The order of the low levels of He₄⁶⁺ (square, R = 2 bohr)

Two electrons move in the continuum around fixed nuclei: He(1), He(2), He(3) and He(4) go round a square of side R, where R = 2. In atomic units Ĥ = h₁ + h₂ + 1/r₁₂, with h = −∇²/2 − 2/r_He(1) − 2/r_He(2) − 2/r_He(3) − 2/r_He(4). Energies omit the nuclear repulsion, 4·4/2 + 2·4/2.8284 ≈ 10.828. The point group is D4h, with He(1) at (1.41, 0, 0), He(2) at (0, 1.41, 0), He(3) at (−1.41, 0, 0) and He(4) at (0, −1.41, 0). Levels are numbered 1¹A₁g, 2¹A₁g, … in each sector. How much of their order can be proved?

Bounds are rounded outwards (lower ones down, upper ones up). Gaps come from the printed numbers.

The states of h below −1.36 are counted by the eigenvalues above 1 of its Birman–Schwinger kernel. Expanding that in 2024 Sturmians, with a bound on the rest, shows that eigenvalue number 33 is at most 0.976, so there are only 32: 6×a₁g + 6×eu + 2×b₁g + 3×a₂u + 2×b₂g + 2×eg + b₂u + b₁u + a₂g. Gaussian orbitals |i⟩ approximate those, and eg + 2×eu + a₁g more allow for correlation. Bounds on their residuals prove h ≥ Σ eᵢ|i⟩⟨i| − 1.36(1 − P), where P projects on all 39. These are the main ones used below, with their radius about the centre of charge and their e:

orbital | √⟨r²⟩ | e
1a₁g | 1.38 | −5.160
1eu | 1.54 | −4.686
1b₁g | 1.63 | −4.287
1a₂u | 1.71 | −3.206
2a₁g | 1.7 | −3.071
1b₂g | 2.0 | −2.862

Without repulsion a configuration has its bare energy, the sum of its e. A state with an electron outside P is only known to lie above −5.160 − 1.36 = −6.520, a ceiling on every bound from these orbitals. Bazley's projection restores part of the repulsion: by Cauchy–Schwarz, 1/r₁₂ is at least the operator that is (Q r₁₂ Q)⁻¹ on a set Q of configurations and 0 elsewhere, so that replacement lowers every level. Here Q holds all 1521 products, and the true Ĥ in the same space gives upper bounds (14 s). Each gap is relative to the level's distance below the one-electron ion at −5.159.

level | leading configuration (uncertified) | its bare energy | lower | upper | gap
1¹A₁g | (1a₁g)² 93% | −5.160 − 5.160 = −10.320 | −9.707 | −9.689 | 0.40%
1³Eu | 1a₁g 1eu 99% | −5.160 − 4.686 = −9.846 | −9.389 | −9.381 | 0.19%
1¹Eu | 1a₁g 1eu 88% | −5.160 − 4.686 = −9.846 | −9.114 | −9.079 | 0.89%
1¹B₁g | 1a₁g 1b₁g 54% | −5.160 − 4.287 = −9.447 | −9.033 | −9.025 | 0.21%
1³B₁g | 1a₁g 1b₁g over 99% | −5.160 − 4.287 = −9.447 | −8.932 | −8.915 | 0.45%
1³A₂g | (1eu)² over 99% | −4.686 − 4.686 = −9.372 | −8.866 | −8.853 | 0.35%
1¹B₂g | (1eu)² 99% | −4.686 − 4.686 = −9.372 | −8.861 | −8.845 | 0.43%
2¹A₁g | (1eu)² 77% | −4.686 − 4.686 = −9.372 | −8.679 | −8.633 | 1.3%
2³Eu | 1eu 1b₁g 99% | −4.686 − 4.287 = −8.973 | −8.537 | −8.523 | 0.42%
2¹B₁g | (1eu)² 51% | −4.686 − 4.686 = −9.372 | −8.360 | −8.220 | 4.6%
2¹Eu | 1eu 1b₁g 83% | −4.686 − 4.287 = −8.973 | −8.130 | −8.012 | 4.1%
3¹A₁g | (1b₁g)² 70% | −4.287 − 4.287 = −8.574 | −7.906 | −7.825 | 3.0%
1³A₂u | 1a₁g 1a₂u 98% | −5.160 − 3.206 = −8.366 | −7.874 | −7.858 | 0.59%
1¹A₂u | 1a₁g 1a₂u 96% | −5.160 − 3.206 = −8.366 | −7.806 | −7.776 | 1.1%
1³A₁g | 1a₁g 2a₁g 97% | −5.160 − 3.071 = −8.231 | −7.708 | −7.683 | 0.99%
4¹A₁g | 1a₁g 2a₁g 79% | −5.160 − 3.071 = −8.231 | −7.580 | −7.501 | 3.4%
1³B₂g | 1a₁g 1b₂g 97% | −5.160 − 2.862 = −8.022 | −7.552 | −7.534 | 0.76%
2¹B₂g | 1a₁g 1b₂g 93% | −5.160 − 2.862 = −8.022 | −7.508 | −7.469 | 1.7%
1¹Eg | 1eu 1a₂u 75% | −4.686 − 3.206 = −7.892 | −7.431 | −7.418 | 0.58%
1³Eg | 1eu 1a₂u 88% | −4.686 − 3.206 = −7.892 | −7.416 | −7.402 | 0.62%

The same calculation puts every other level at −7.247 or above, so exactly 9·1 + 3·2 + 5·3 + 3·6 = 48 states lie lower, counting each level's spin and spatial degeneracy. The proved order is 1¹A₁g < 1³Eu < 1¹Eu < 1¹B₁g < 1³B₁g < {1³A₂g, 1¹B₂g} < 2¹A₁g < 2³Eu < 2¹B₁g < 2¹Eu < {3¹A₁g, 1³A₂u} < 1¹A₂u < 1³A₁g < {4¹A₁g, 1³B₂g, 2¹B₂g} < 1¹Eg < 1³Eg, with chains of overlapping enclosures in braces. Within braces, 1³B₂g lies below 2¹B₂g. Repulsion puts 2³Eu below 2¹B₁g, although 1eu 1b₁g starts 0.399 above (1eu)².

Separate Temple–Lehmann bounds with correlated Gaussians narrow 1¹A₁g to [−9.69133631, −9.69132873], 1³Eu to [−9.3815397, −9.3815130], 1¹Eu to [−9.0839383, −9.0838905] and 2³Eu to [−8.524569, −8.524480].

Where one configuration makes up at least half of both a triplet and a singlet of the same symmetry, the best of these enclosures test Hund's rule. The means are those of the pure configuration in each spin:

configuration | levels | ⟨r₁₂⟩ | ⟨1/r₁₂⟩ | singlet − triplet | lower level
1a₁g 1eu | 1³Eu, 1¹Eu | 2.33, 1.48 | 0.475, 0.925 | [0.2975747, 0.2976492] | triplet
1a₁g 1b₁g | 1³B₁g, 1¹B₁g | 2.05, 1.88 | 0.538, 0.835 | [−0.118, −0.093] | singlet
1eu 1b₁g | 2³Eu, 2¹Eu | 2.49, 1.62 | 0.447, 0.941 | [0.394480, 0.512569] | triplet
1a₁g 1a₂u | 1³A₂u, 1¹A₂u | 2.17, 1.95 | 0.528, 0.643 | [0.052, 0.098] | triplet
1a₁g 2a₁g | 1³A₁g, 4¹A₁g | 2.04, 1.92 | 0.569, 0.747 | [0.103, 0.207] | triplet
1a₁g 1b₂g | 1³B₂g, 2¹B₂g | 2.27, 2.21 | 0.516, 0.608 | [0.026, 0.083] | triplet
1eu 1a₂u | 1³Eg, 1¹Eg | 2.18, 2.15 | 0.526, 0.573 | [−0.029, −0.002] | singlet